Local energies of the spin-(½, 1) Heisenberg comb with a field along z

Each cell n ∈ ℤ has spins aₙ and bₙ of lengths ½ and 1 (ħ = 1), and

H = Σₙ [aₙ·aₙ₊₁ + 2 aₙ·bₙ − 1.5 (aᶻₙ + bᶻₙ)].

Bound the ground-state energy per cell, e, by Barta's inequality with Jastrow functions.

Bounds are rounded outwards (lower ones down, upper ones and ⟨H⟩ up), but a fraction's decimal after ≈ is rounded to the nearest. Gaps come from the printed bounds.

Turning a₁, b₂, a₃, b₄, … by π about z leaves no positive off-diagonal element. The ground state is then nonnegative, so for any ψ > 0, e is an average of the local energy Hψ/ψ per cell over configurations, and at least its minimum. For spins of length s and z component m, put ψ = φ Π √binomial(2s, s + m). A step from m to m ± 1 then contributes s ∓ m in place of a square root. A pattern lists the sites in the order a₁, b₁, a₂, … and repeats. In patterns, +, 0 and − are m = 1, 0 and −1.

For φ = 1 the local energy is −1 on ↑+, −1.5 on ↑0, −2 on ↑−, −3.5 on ↓+, −3.25 on ↑+↓+ and −3.75 on ↑−↓+, and a search of all patterns finds nothing lower than −3.75.

For φ = Πₙ u^((bᶻₙ)²), lowering aᶻₙ and raising aᶻₙ₊₁ multiplies φ by 1; lowering aᶻₙ and raising bᶻₙ, by u^(2bᶻₙ + 1) (with the values before the move).

pattern | local energy | at u = 3/2
↑+ | −1 | −1.0000
↑0 | −0.5 − u | −2.0000
↑− | −2u⁻¹ | −1.3333
↓+ | −1.5 − 2u⁻¹ | −2.8333
↑+↓+ | −2.25 − u⁻¹ | −2.9167
↑0↓+ | −2 − u⁻¹ − 0.5u | −3.4167
↑−↓+ | −1.75 − 2u⁻¹ | −3.0833

Each piece of the local energy depends on at most three consecutive spins, so a configuration is a path through overlapping words, and the lowest is a cycle. The table shows a few, including the lowest from a search of them all, the pattern ↑0↓+, so e ≥ −41/12 ≈ −3.4167.

For φ = Πₙ u^(bᶻₙ) v^(2 aᶻₙbᶻₙ) w^((bᶻₙ)²) t^(2 bᶻₙaᶻₙ₊₁), lowering aᶻₙ and raising aᶻₙ₊₁ multiplies φ by v^(−2bᶻₙ + 2bᶻₙ₊₁) t^(−2bᶻₙ₋₁ + 2bᶻₙ); lowering aᶻₙ and raising bᶻₙ, by u v^(−2bᶻₙ − 1) w^(2bᶻₙ + 1) t^(−2bᶻₙ₋₁ + 2aᶻₙ₊₁).

pattern | local energy | at u = 6/5, v = 7/10, w = 7/6, t = 10/9
↑+ | −1 | −1.0000
↑0 | −0.5 − uv⁻¹wt | −2.7222
↑− | −2uvw⁻¹t³ | −1.9753
↓+ | −1.5 − 2u⁻¹vw⁻¹t³ | −2.8717
↑+↓+ | −2.25 − u⁻¹vw⁻¹t | −2.8056
↑+↓− | 0.75 − 0.5v⁻⁴t⁴ | −2.4240
↑0↓+ | −1.5 − u⁻¹vw⁻¹t⁻¹ − 0.5(v²t⁻² + uv⁻¹wt⁻³) | −2.87745

With words of five spins, the search finds no cycle below the pattern ↑0↓+, so e ≥ −2.87745.

A matrix-product state of bond dimension 32 gives e ≤ −2.76786. Each row below optimizes one factor for every product of z components of its type, but for the conserved total, whose factor affects only ⟨H⟩ and is tuned for that. Distances count places in the order above. The factors printed above were simplified, so a row of the same type can do better. A gap is the distance to −2.76786 as a fraction of |e| ≈ 2.76786.

products | factors | e ≥ | gap | some lowest patterns | ⟨H⟩ in ψ | time without ⟨H⟩
one site | 2 | −3.415 | 23% | ↑0↓+, ↑−↓+ | −1.851 | 0.01 s
pairs, distance ≤ 1 | 4 | −2.852 | 3.0% | ↑0, ↓+, ↑+↓− | −2.274 | 0.02 s
pairs, distance ≤ 2 | 6 | −2.826 | 2.1% | ↑0, ↓+, ↑+↓− | −2.435 | 0.02 s
pairs, distance ≤ 3 | 8 | −2.826 | 2.1% | ↑0, ↓+, ↑+↓− | −2.434 | 0.07 s
pairs, distance ≤ 4 | 10 | −2.821 | 1.9% | ↑0, ↑+↑0↑+↓−, ↑0↓+↓+↓+ | −2.469 | 0.4 s
degree ≤ 4, distance ≤ 1 | 6 | −2.822 | 2.0% | ↑0, ↑−, ↓+ | −2.447 | 0.03 s
degree ≤ 4, distance ≤ 2 | 16 | −2.785 | 0.62% | ↑0, ↓+, ↑0↓+ | −2.614 | 0.2 s

So local energies and that state give −2.785 ≤ e ≤ −2.76786. The lower bound comes from the optimized factors of the row “degree ≤ 4, distance ≤ 2”, by a separate certificate that is not printed. For comparison, locally translation-invariant density matrices on seven spins give e ≥ −2.76855 (1 s), a gap of 0.00069, which is 25 times narrower than the 0.01714 of local energies. Altogether, with those density matrices, −2.76855 ≤ e ≤ −2.76786.